Counting the levels of a Coulomb, logarithmic and linear potential for bottom–charm mesons

In the continuum in three dimensions, H = −0.4∇² + V(r), in GeV and GeV⁻¹, for a reduced mass of 1.25, with V(r) = −0.25/r + 0.2 ln r + 0.1r. For E = 1.8, 1.5 and 1.2, limit the number N(ℓ) of levels below E with angular momentum ℓ, and the total Σ(2ℓ + 1)N(ℓ).

Limits and their constants are rounded outwards to the digits shown (lower ones down, upper ones up), before being turned into whole counts. The tables' limits and the percentages come from the printed numbers.

In t = ln r, N(ℓ) counts the levels of −d²/dt² − q below −λ², where λ = ℓ + ½ and q = r²(E − V)/0.4. At E = 1.8, q = 0.125r(5 + 36r − 2r² − 4r ln r), which peaks at r ≈ 8.6 and vanishes at 13.1. As q ≤ 99.62 ≤ 10.5², only ℓ ≤ 9 can count (Hardy). Each nodal interval needs its own share of ∫q₊^p dt, where q₊ = max(q, 0) (Bargmann for p = 1, otherwise Glaser–Martin–Grosse–Thirring):
∫q₊ dt ≈ 118.05, times 1/2, gives N ≤ 59.03/λ
∫q₊² dt ≈ 7887.3, times 3/16, gives N ≤ 1479/λ³
∫q₊⁴ dt ≈ 5.3903×10⁷, times 945/8192, gives N ≤ 6219000/λ⁷
∫√q₊ dt ≈ 18.686, times 2/π, gives N ≤ 11.90, as V is monotonic (Calogero–Cohn)
Solvable wells in t, with y ∝ r^b, give both limits. Morse's c + A(2y − y²) has ⌈(√A − √(λ² − c))/|b| − ½⌉ levels. A negative count means none. Interval arithmetic proves:
(a) Aimed at ℓ = 0, y = (r/8.6)² allows q ≥ 99(2y − y²), so N ≥ ⌈4.474 − λ/2⌉.
(b) Aimed at ℓ = 0, y = (r/8.6)^(3/2) allows q ≤ 0.01 + 100(2y − y²), so N ≤ ⌈37/6 − 2√(λ² − 0.01)/3⌉.
The table has the three integral limits that depend on λ, which are to be rounded down, and the lettered ones, which are to be rounded up. Then come the range that all the limits prove, Calogero and Cohn's included, and the true N from a validated node count.
ℓ | p=1 | p=2 | p=4 | (a) | (b) | proved | N
0 | 118.1 | 11900 | 797000000 | 4.22 | 5.85 | 5–6 | 6
1 | 39.4 | 439 | 364000 | 3.72 | 5.17 | 4–6 | 5
2 | 23.7 | 94.7 | 10200 | 3.22 | 4.51 | 4–5 | 4
3 | 16.9 | 34.5 | 967 | 2.72 | 3.84 | 3–4 | 4
4 | 13.2 | 16.3 | 167 | 2.22 | 3.17 | 3–4 | 3
5 | 10.8 | 8.89 | 40.9 | 1.72 | 2.51 | 2–3 | 3
6 | 9.09 | 5.39 | 12.7 | 1.22 | 1.84 | 2 | 2
7 | 7.88 | 3.51 | 4.66 | 0.72 | 1.17 | 1–2 | 1
8 | 6.95 | 2.41 | 1.94 | 0.22 | 0.51 | 1 | 1
9 | 6.22 | 1.73 | 0.90 | −0.28 | −0.16 | 0 | 0
The total, 187, is bracketed by 5 + 12 + 20 + 21 + 27 + 22 + 26 + 15 + 17 = 165 and 6 + 18 + 25 + 28 + 36 + 33 + 26 + 30 + 17 = 219. For ℓ ≤ 9, Bargmann alone allows 1127, and all the integrals 490. Numerically, as λ rises from ½, N drops at λ ≈ 0.64, 2.36, 4.08, 5.79, 7.47 and 9.15. These have Σλ ≈ 29.49 and Σλ³ ≈ 1458, which are 50% and 99% of their Lieb–Thirring limits, 59.03 and 1479.

At E = 1.5, q = 0.125r(5 + 30r − 2r² − 4r ln r), which peaks at r ≈ 6.9 and vanishes at 10.5. As q ≤ 54.75 ≤ 7.5², only ℓ ≤ 6 can count. The integrals are about 65.785, 2410.4, 4971400 and 14.133, so N ≤ 32.90/λ, 452.0/λ³, 573500/λ⁷ and 8.998.
(a) Aimed at ℓ = 4, y = (r/6.5)^(3/2) allows q ≥ −17.13 + 70(2y − y²), so N ≥ ⌈5.077 − 2√(λ² + 17.13)/3⌉.
(b) Aimed at ℓ = 0, y = (r/6.9)² allows q ≥ 54(2y − y²), so N ≥ ⌈3.174 − λ/2⌉.
(c) Aimed at ℓ = 0, y = (r/6.9)^(3/2) allows q ≤ 0.01 + 56(2y − y²), so N ≤ ⌈4.489 − 2√(λ² − 0.01)/3⌉.
ℓ | p=1 | p=2 | p=4 | (a) | (b) | (c) | proved | N
0 | 65.8 | 3620 | 73500000 | 2.29 | 2.92 | 4.17 | 3–5 | 4
1 | 21.94 | 134 | 33600 | 2.14 | 2.42 | 3.50 | 3–4 | 4
2 | 13.2 | 28.93 | 940 | 1.85 | 1.92 | 2.83 | 2–3 | 3
3 | 9.40 | 10.6 | 89.2 | 1.46 | 1.42 | 2.16 | 2–3 | 2
4 | 7.32 | 4.97 | 15.4 | 1.001 | 0.92 | 1.49 | 2 | 2
5 | 5.99 | 2.72 | 3.77 | 0.48 | 0.42 | 0.83 | 1 | 1
6 | 5.07 | 1.65 | 1.17 | −0.07 | −0.08 | 0.16 | 0–1 | 1
The total, 87, is bracketed by 3 + 9 + 10 + 14 + 18 + 11 = 65 and 5 + 12 + 15 + 21 + 18 + 11 + 13 = 95.

At E = 1.2, q = 0.625r + 3r² − 0.25r³ − 0.5r² ln r, which peaks at r ≈ 5.3 and vanishes at 8.12. As q ≤ 26.95 ≤ 5.5², only ℓ ≤ 4 can count. The integrals are about 33.081, 594.57, 296670 and 10.214, so N ≤ 16.55/λ, 111.5/λ³, 34230/λ⁷ and 6.51.
(a) Aimed at ℓ = 3, y = (r/5)^(3/2) allows q ≥ −6.02 + 32(2y − y²), so N ≥ ⌈3.271 − 2√(λ² + 6.02)/3⌉.
(b) Aimed at ℓ = 0, y = (r/5.3)² allows q ≥ −0.07 + 27(2y − y²), so N ≥ ⌈2.098 − √(λ² + 0.07)/2⌉.
(c) Aimed at ℓ = 0, y = (r/5.3)^(3/2) allows q ≤ 0.01 + 27(2y − y²), so N ≤ ⌈2.965 − 2√(λ² − 0.01)/3⌉.
ℓ | p=1 | p=2 | p=4 | (a) | (b) | (c) | proved | N
0 | 33.1 | 892 | 4390000 | 1.60 | 1.81 | 2.64 | 2–3 | 3
1 | 11.1 | 33.1 | 2010 | 1.35 | 1.33 | 1.97 | 2 | 2
2 | 6.62 | 7.14 | 56.1 | 0.93 | 0.84 | 1.30 | 1–2 | 2
3 | 4.73 | 2.61 | 5.33 | 0.42 | 0.34 | 0.64 | 1 | 1
4 | 3.68 | 1.23 | 0.92 | −0.15 | −0.16 | −0.03 | 0 | 0
The total, 26, is bracketed by 2 + 6 + 5 + 7 = 20 and 3 + 6 + 10 + 7 = 26.